Twelve pairs in 24 random-matrix levels, with a separable coupling

A grain has 24 twofold levels at ε₁, …, ε₂₄ = 0, 1.7, 3.1, 3.5, 4.9, 6, 6.7, 7.3, 8.2, 10.3, 11.4, 13.4, 13.8, 14, 15.2, 16, 16.4, 17.5, 17.8, 18.8, 19.2, 20.4, 20.8, 23. With b_i† creating a pair in level i and n_i = b_i†b_i = 0 or 1, H = Σ 2ε_i n_i − Σ G_ij b_i†b_j, where G_ij = 1.2·ij/576. Bound the lowest energy E of 24 electrons that are all paired (2,704,156 states).

Bounds are rounded outwards (lower ones down, upper ones up). Gaps come from the printed numbers.

The best single filling of twelve levels gives E ≤ 153 − 65/48 ≤ 151.646. Second-order perturbation theory lowers that by 0.325²/0.748 + 0.35²/1.09 + 0.375²/3.43 + 0.4²/4.97 + … (144 terms) ≈ 1.086, to 150.560, which the bounds below show to be over E. ⟨H⟩ is linear in the positive matrix P_ij = ⟨b_i†b_j⟩ of trace 12, and a single pair's energies are ≥ −0.01, 3.38, 6.16, 6.94, …, so E ≥ 12·(−0.01) = −0.12. Yang's cap of 12·13/24 = 13/2 on P's eigenvalues gives E ≥ (13/2)·(−0.01) + (11/2)·3.38 ≥ 18.52.

Projected BCS gives E ≤ 147.424, a gain of 4.222 on the single filling, and gaps are shares of that. Minimizing ⟨H⟩ under more and more conditions that every state obeys (⪰ 0 marks a Gram matrix) gives lower bounds:
(1) P ⪰ 0, ⟨n_i⟩ ≤ 1 and Σ⟨n_i⟩ = 12 (300 moments, 0.2 s): E ≥ 124.300, gap 548%. This optimum has |P(1,2)| = 1.00, above √((1 − ⟨n₁⟩)(1 − ⟨n₂⟩)) = √((1 − 1.00)(1 − 1.00)), which (2) forbids.
(2) Holes, ⟨b_i b_j†⟩ ⪰ 0 (300 moments, 0.2 s): E ≥ 145.489, gap 46%.
(3) Positive density matrices for all 276 sets of two levels (576 moments, 1 s): E ≥ 145.489, no gain to these digits.
(4) ⟨n_i n_j⟩ ⪰ 0 and Σ_j ⟨n_i n_j⟩ = 12⟨n_i⟩ (576 moments, 1 s): E ≥ 147.135, gap 6.8%.
(5) The 48 matrices ⟨m b_i†b_j + (1 − m) b_j b_i†⟩ ⪰ 0, with m = n_k or 1 − n_k and i, j ≠ k (576 moments, 2 s): E ≥ 147.135, no gain to these digits.
At (5), dropping (2) gives 147.133, (3) gives 145.528 and (4) gives 146.094.

Some of the moments at some of these optima (uncertified), beside the trial states':
optimum | (1) | (2) | (4) | projected BCS
⟨n₁⟩ | 1.00 | 1.00 | 1.00 | 1.00
⟨n₉⟩ | 1.00 | 0.92 | 0.97 | 0.97
⟨n₁₀⟩ | 1.00 | 0.66 | 0.90 | 0.91
⟨n₁₁⟩ | 0.52 | 0.58 | 0.80 | 0.80
⟨n₁₂⟩ | 0.17 | 0.34 | 0.30 | 0.29
⟨n₁₃⟩ | 0.17 | 0.30 | 0.23 | 0.23
⟨n₁₄⟩ | 0.18 | 0.30 | 0.22 | 0.22
⟨n₁₅⟩ | 0.13 | 0.18 | 0.12 | 0.12
⟨n₁₆⟩ | 0.12 | 0.14 | 0.09 | 0.09
⟨n₂₄⟩ | 0.06 | 0.05 | 0.03 | 0.03
P(12,1) | 0.41 | 0.01 | 0.004 | 0.004
P(12,11) | 0.30 | 0.42 | 0.20 | 0.22
P(12,13) | 0.17 | 0.32 | 0.26 | 0.22
P(12,14) | 0.17 | 0.32 | 0.26 | 0.22
P(12,24) | 0.10 | 0.13 | 0.08 | 0.09
P's top eigenvalue | 12.00 | 3.19 | 2.00 | 1.96

In all, E is 147.135 to 147.424, with the lower bound from step (4), whose own certificate isn't printed. Other sectors are bounded by separate runs of step (5) and of the trial states. A single electron added to level 13 blocks it and brings ε = 13.8, for an energy of 162.033 to 162.299, while 12 pairs have 147.135 to 147.424 and 13 have 172.566 to 172.850. The first minus the mean of the other two, an odd–even difference, is 1.896 to 2.449, so an unpaired electron in this level costs energy.